Moment hierarchy for the mixed-spin (1/2, 1) Heisenberg model on a partly triangle-decorated Shastry–Sutherland lattice, J = (0.8, 0.4, 1)

Spins 1/2 (A sites) and 1 (B sites) sit on the infinite Shastry–Sutherland lattice with an extra site joined to both ends of each bond of one kind. Its 2D cell has six sites (A1 to A4, B1, B2), and A2(0,1) is A2 shifted by (0,1) cells. Each cell's 14 bonds form three symmetry classes:
class 1, J₁ = 0.8: A1–A2, A1–A2(0,1), A1–A3, A1–A3(−1,0), A2–A4, A2–A4(−1,0), A3–A4, A3–A4(0,1) (original bonds, making a connected net)
class 2, J₂ = 0.4: A1–A4(−1,1), A2–A3 (original bonds, making dimers)
class 3, J₃ = 1: A1–B2, A2–B1, A3–B1, A4–B2(1,−1) (making three-site paths)
H = Σ J Sᵢ·Sⱼ counts each bond once, with ħ = 1. Bound the ground-state energy per site, e.

Bounds and proved ranges are rounded outwards (lower ends down, upper ends up). Gaps and percentages come from the printed numbers.

Let c₁, c₂, c₃ be the means of ⟨S·S⟩ over each class. Then e = (16/15)c₁ + (2/15)c₂ + (2/3)c₃. Squares give a first bound. Their four-spin terms cancel by S×S = iS, and an unbonded pair is given its extreme S·S.
Let S be A1's spin, and L₁ the sum over A2, A2(0,1), A3, A3(−1,0), L₂ the spin of A4(−1,1) and L₃ the spin of B2. For U = −2.49 S − 0.19 L₁ − 0.06 L₂ − 0.5 L₃ + iS×(0.39 L₁ + 0.13 L₂ + L₃) and V = 1.25 + S·(0.39 L₁ + 0.13 L₂ + L₃),
  0 ≤ U†·U + V² = 6.212575 + 3.5631 S·L₁ + 1.2387 S·L₂ + 7.97 S·L₃ + 0.150175 L₁² + 0.09885 L₁·L₂ + 0.775 L₁·L₃ + 0.016275 L₂² + 0.255 L₂·L₃ + L₃².
On average S·L₁ = 4c₁, S·L₂ = c₂, S·L₃ = c₃, L₁² ≤ 5.5 + 2c₂, L₁·L₂ ≤ 0.5 + 2c₁, L₁·L₃ ≤ 2, L₂² = 0.75, L₂·L₃ = c₃ and L₃² = 2, so 14.4501 c₁ + 1.53905 c₂ + 8.225 c₃ ≥ −1704027/160000.
Multiplying by 0.07382 gives e ≥ −0.7862 + R, with the remainder R = −0.00004 c₁ + 0.01973 c₂ + 0.0595 c₃ (rounded away from zero). Since c₁ ≤ 1/4, c₂ ≥ −3/4 and c₃ ≥ −1, R ≥ −0.07431. So e ≥ −0.8606.

Any state bounds e from above. These repeat a unit along the given cell vectors, perhaps with commuting or disjoint gates on top, so that interval arithmetic can evaluate them on the infinite lattice.
optimized unit | repeated by | e ≤
six unentangled spins | (1,0) (0,1) | −0.5666
six spins with 14 commuting gates exp(−iθSᶻSᶻ), one a bond, in local axes | (1,0) (0,1) | −0.7218
one 12-site cluster | (1,1) (1,−1) | −0.7243
two 12-site clusters joined by four 4-site gates | (2,0) (0,2) | −0.7417

The matrix ⟨P†Q⟩ over any list of operators is positive semidefinite in every state. A ground state averaged over symmetries keeps its energy, so entries can be equated under translations and 8 point operations, and many vanish or coincide by spin symmetries and time reversal. Optimizing over the remaining entries, or moments, is a semidefinite program, whose dual certificate is verified in interval arithmetic. Lists are centred on A1 and B1, with 1 included, and reach is the sum of an operator's sites' distances from the centre, in bonds. For example, with A1, A2, A4(−1,1) as sites 0 to 2, the matrix's real part, summed over components, includes
P \ Q | S₀ | S₁ | S₂ | iS₀×S₁ | iS₀×S₂
S₀ | 3/4 | c₁ | c₂ | −c₁ | −c₂
S₁ | c₁ | 3/4 | ⟨S₁·S₂⟩ | c₁ | 0
S₂ | c₂ | ⟨S₁·S₂⟩ | 3/4 | 0 | c₂
iS₀×S₁ | −c₁ | c₁ | 0 | 3/8 − (1/2)c₁ | (1/2)⟨S₁·S₂⟩
iS₀×S₂ | −c₂ | 0 | c₂ | (1/2)⟨S₁·S₂⟩ | 3/8 − (1/2)c₂

rung | operators added (how many at each centre) | moments | e ≥ | relative gap to −0.7417 | uncertified c₁, c₂, c₃ | seconds
1 | Sᵢ to reach 1 (7+3) | 9 | −1.5165 | 104% | −0.750, 0.750, −1.225 | <0.1
2 | Sᵢ to reach 3 (43+25) | 73 | −1.5165 | 104% | −0.750, 0.750, −1.225 | <0.1
3 | Sᵢ·Sⱼ on bonds to reach 4 (39+13) | 182 | −0.9685 | 31% | −0.391, 0.250, −0.877 | 0.1
4 | Sᵢ×Sⱼ on bonds to reach 4 (39+13) | 392 | −0.7906 | 6.6% | −0.259, 0.235, −0.818 | 0.3
5 | rank-2 SᵢSⱼ on bonds to reach 4 (39+13) | 392 | −0.7906 | 6.6% | −0.259, 0.235, −0.818 | 0.3
6 | products of spins two steps apart to reach 2 (75+18) | 1046 | −0.7756 | 4.6% | −0.245, 0.234, −0.818 | 2
7 | three-spin products to reach 2 (60+4) | 1298 | −0.7739 | 4.3% | −0.245, 0.234, −0.815 | 2
8 | Sᵢ to reach 4 (73+49); Sᵢ·Sⱼ on bonds to reach 6 (86+47); Sᵢ×Sⱼ on bonds to reach 6 (86+47); rank-2 SᵢSⱼ on bonds to reach 6 (86+47); products of spins two steps apart to reach 3 (141+30); three-spin products to reach 3 (144+36) | 4390 | −0.7678 | 3.5% | −0.242, 0.232, −0.810 | 51
Rank 2 is the symmetric traceless part of the tensor product, and pairs two steps apart get all three products. Three-spin products live on connected triples, as Sᵢ(Sⱼ·Sₖ) and Sᵢ·(Sⱼ×Sₖ). The levels of a two-arm star require c₁ + c₃ ≥ −1.25, but rungs 1, 2 and 3 have −1.975, −1.975 and −1.268. Rung 4 has −1.077.

Starting from rung 7's −0.7739, each group of operators is either dropped or extended by one shell, and the extensions' gains were used to choose rung 8:
operators | e ≥ if dropped | next reach (how many) | moments | e ≥ if extended
Sᵢ | −0.7853 | 4 (73+49) | 1924 | −0.7720
Sᵢ·Sⱼ on bonds | −0.7742 | 5 (71+37) | 1573 | −0.7737
Sᵢ×Sⱼ on bonds | −0.7803 | 5 (71+37) | 1844 | −0.7716
rank-2 SᵢSⱼ on bonds | −0.7739 | 5 (71+37) | 2119 | −0.7739
products of spins two steps apart | −0.7790 | 3 (141+30) | 1828 | −0.7730
three-spin products | −0.7756 | 3 (144+36) | 1838 | −0.7720
Dropping Sᵢ costs most, 0.0114 or 35% of that rung's gap. Of the extensions that were run, that of Sᵢ×Sⱼ on bonds gains most, 0.0023 or 7.1% of that rung's gap. Adding Sᵢ·Sⱼ on bonds gained 0.548 at first, but only 0.0003 of that is lost by dropping them now.

Rung 8 raises the −0.8606 worked out above to −0.7678, with a separate certificate that isn't printed. So −0.7678 ≤ e ≤ −0.7417, which is 0.1751 to 0.2012 below the unentangled state's −0.5666. Diagonalizing 12 sites with periods (1,1) (1,−1) gives an uncertified −0.7856, which the lower bound rules out for the infinite lattice. Minimizing and maximizing a mean under rung 7 and e ≤ −0.7417 bounds it too.
symmetry-averaged mean | rung 8, uncertified | best trial state | proved range
c₁ | −0.242 | −0.229 | −0.311 to −0.142
c₂ | 0.232 | 0.234 | ≥ 0.151
c₃ | −0.810 | −0.792 | −0.934 to −0.660
S·S on A1–B1 (2 steps) | 0.403 | not run | 0.239 to 0.482
S·S on A1–A4(−1,0) (2 steps) | 0.161 | not run | 0.021 to 0.232
S·S on A1–B2(1,0) (3 steps) | −0.341 | not run | −0.545 to −0.037
S·S on A1–B1(−1,1) (3 steps) | 0.332 | not run | not run
S·S on A1–B1(1,0) (4 steps) | 0.314 | not run | not run

At other values of J₂, rung 7 and a state with commuting gates, its repeating unit and angles chosen afresh for each row, give these bounds, beside the rung's uncertified means:
J₂ | e ≥ | e ≤ | relative gap | c₁ | c₂ | c₃ | S·S on A1–B1
−0.2 | −0.8210 | −0.7695 | 6.7% | −0.24 | 0.24 | −0.82 | 0.41
0 | −0.8052 | −0.7536 | 6.8% | −0.24 | 0.24 | −0.82 | 0.41
0.2 | −0.7895 | −0.7377 | 7.0% | −0.24 | 0.23 | −0.82 | 0.41
0.6 | −0.7584 | −0.7060 | 7.4% | −0.25 | 0.23 | −0.81 | 0.41
0.8 | −0.7430 | −0.6903 | 7.6% | −0.25 | 0.23 | −0.81 | 0.41
1.2 | −0.7129 | −0.6588 | 8.2% | −0.25 | 0.22 | −0.80 | 0.41